The Neumann gap of a polyomino of 21 squares

· · · · A · ·
· · · B C D ·
· · E F G H I
J K L M N O P
Q · R S · · ·
· · T U · · ·

With ∂ψ/∂n = 0 on the boundary of these 21 unit squares, the continuum −∇² has λ₁ = 0. Bound λ₂. Where does the comparison with a graph lose?

Bounds are rounded outwards (lower ones down, upper ones up). Widths come from the printed bounds.

Let m be the mean of ψ on a square. Over adjacent pairs, Σ(m − m′)² ≤ ∫|∇ψ|², and the variance within the squares is at most ∫|∇ψ|²/π². Adding the variances between and within them gives 1/λ₂ ≤ 1/a + 1/π², where a is the gap of the squares' graph Laplacian.

Dropping CG, DH, EL, GN, HO, IP, RS and TU leaves a tree. Join every pair of squares by its path. By Cauchy–Schwarz, 21/a is at most the largest total length of the paths through one link.

link | smaller side | sizes | each side's summed distances to it | total length
FM | ABCDEFGHI | 9, 12 | 16, 24 | 9×12 + 12×16 + 9×24 = 516
LM | JKLQRT | 6, 15 | 9, 34 | 6×15 + 15×9 + 6×34 = 429
BF | ABCD | 4, 17 | 5, 43 | 4×17 + 17×5 + 4×43 = 325
BC | ACD | 3, 18 | 2, 60 | 3×18 + 18×2 + 3×60 = 270
KL | JKQ | 3, 18 | 3, 52 | 3×18 + 18×3 + 3×52 = 264
FG | GHI | 3, 18 | 3, 46 | 3×18 + 18×3 + 3×46 = 246
MN | NOP | 3, 18 | 3, 43 | 3×18 + 18×3 + 3×43 = 237
JK | JQ | 2, 19 | 1, 70 | 2×19 + 19×1 + 2×70 = 197
GH | HI | 2, 19 | 1, 64 | 2×19 + 19×1 + 2×64 = 185
NO | OP | 2, 19 | 1, 61 | 2×19 + 19×1 + 2×61 = 179
LR | RT | 2, 19 | 1, 55 | 2×19 + 19×1 + 2×55 = 167
MS | SU | 2, 19 | 1, 46 | 2×19 + 19×1 + 2×46 = 149
JQ | Q | 1, 20 | 0, 89 | 20 + 89 = 109
HI | I | 1, 20 | 0, 83 | 20 + 83 = 103
OP | P | 1, 20 | 0, 80 | 20 + 80 = 100
AC | A | 1, 20 | 0, 79 | 20 + 79 = 99
CD | D | 1, 20 | 0, 79 | 20 + 79 = 99
RT | T | 1, 20 | 0, 74 | 20 + 74 = 94
SU | U | 1, 20 | 0, 65 | 20 + 65 = 85
EF | E | 1, 20 | 0, 51 | 20 + 51 = 71

So a ≥ 7/172 and λ₂ ≥ 0.0405. The full Laplacian has the diagonal (1, 2, 4, 2, 2, 4, 4, 4, 2, 2, 2, 4, 4, 3, 3, 2, 1, 3, 3, 2, 2). With 0.148 taken off it, the pivots are 0.852, 1.85, 2.14, 1.38, 1.85, 2.59, 2.54, 2.31, 1.42, 1.85, 1.31, 2.38, 2.57, 1.49, 0.794, −2.03, 0.029, 1.72, 2.20, 1.13, 0.00098. Only P's is negative, so a > 0.148 and λ₂ ≥ 0.145. From above, try a bilinear ψ with these corner values:

  ·   ·   ·   · −10 −10   ·   ·
  ·   ·   ·  −6  −8 −10 −11   ·
  ·   ·   3  −2  −6 −10 −12 −13
 22  18   8   2  −4  −9 −12 −13
 23  20  10   5   0  −8 −12 −13
 23  24   8   7   7   ·   ·   ·
  ·   ·   8   8   8   ·   ·   ·

Summed from A to U, ∫|∇ψ|² = (16 + 112 + 64 + 16 + 304 + 208 + 136 + 40 + 6 + 88 + 624 + 220 + 256 + 300 + 76 + 6 + 46 + 70 + 184 + 4 + 6)/6 = 1391/3, ∫ψ² = (3256 + 1144 + 2632 + 4168 + 424 + 328 + 1960 + 4180 + 5628 + 15544 + 7368 + 1516 + 148 + 1140 + 3820 + 5628 + 18244 + 2056 + 898 + 2164 + 2028)/36 = 42137/18 and ∫ψ = −3/4. Without its mean, ψ gives λ₂ ≤ 0.199. On triangles of diameter h, Crouzeix–Raviart elements with Liu's correction, and conforming linear ones, give these lower and upper bounds:

h | edges | lower | upper | width/upper | time
1 | 140 | 0.159 | 0.199 | 20% | 10 ms
1/2 | 532 | 0.169 | 0.185 | 8.6% | 20 ms
1/4 | 2072 | 0.1739 | 0.1799 | 3.3% | 40 ms
1/8 | 8176 | 0.1756 | 0.1780 | 1.3% | 0.3 s (also bounding λ₃ to λ₆)

Test each step on an accurate normalized trial state, of energy 0.1768 (uncertified). Its Σ(m − m′)² is 0.148, which is 84% of that energy. Its means carry 98.7% of the norm, and their Rayleigh quotient on the graph is 0.150, against a ≈ 0.148. The largest jumps in m are 0.17 at KL, 0.14 at JK, 0.12 at MN and 0.11 at LM.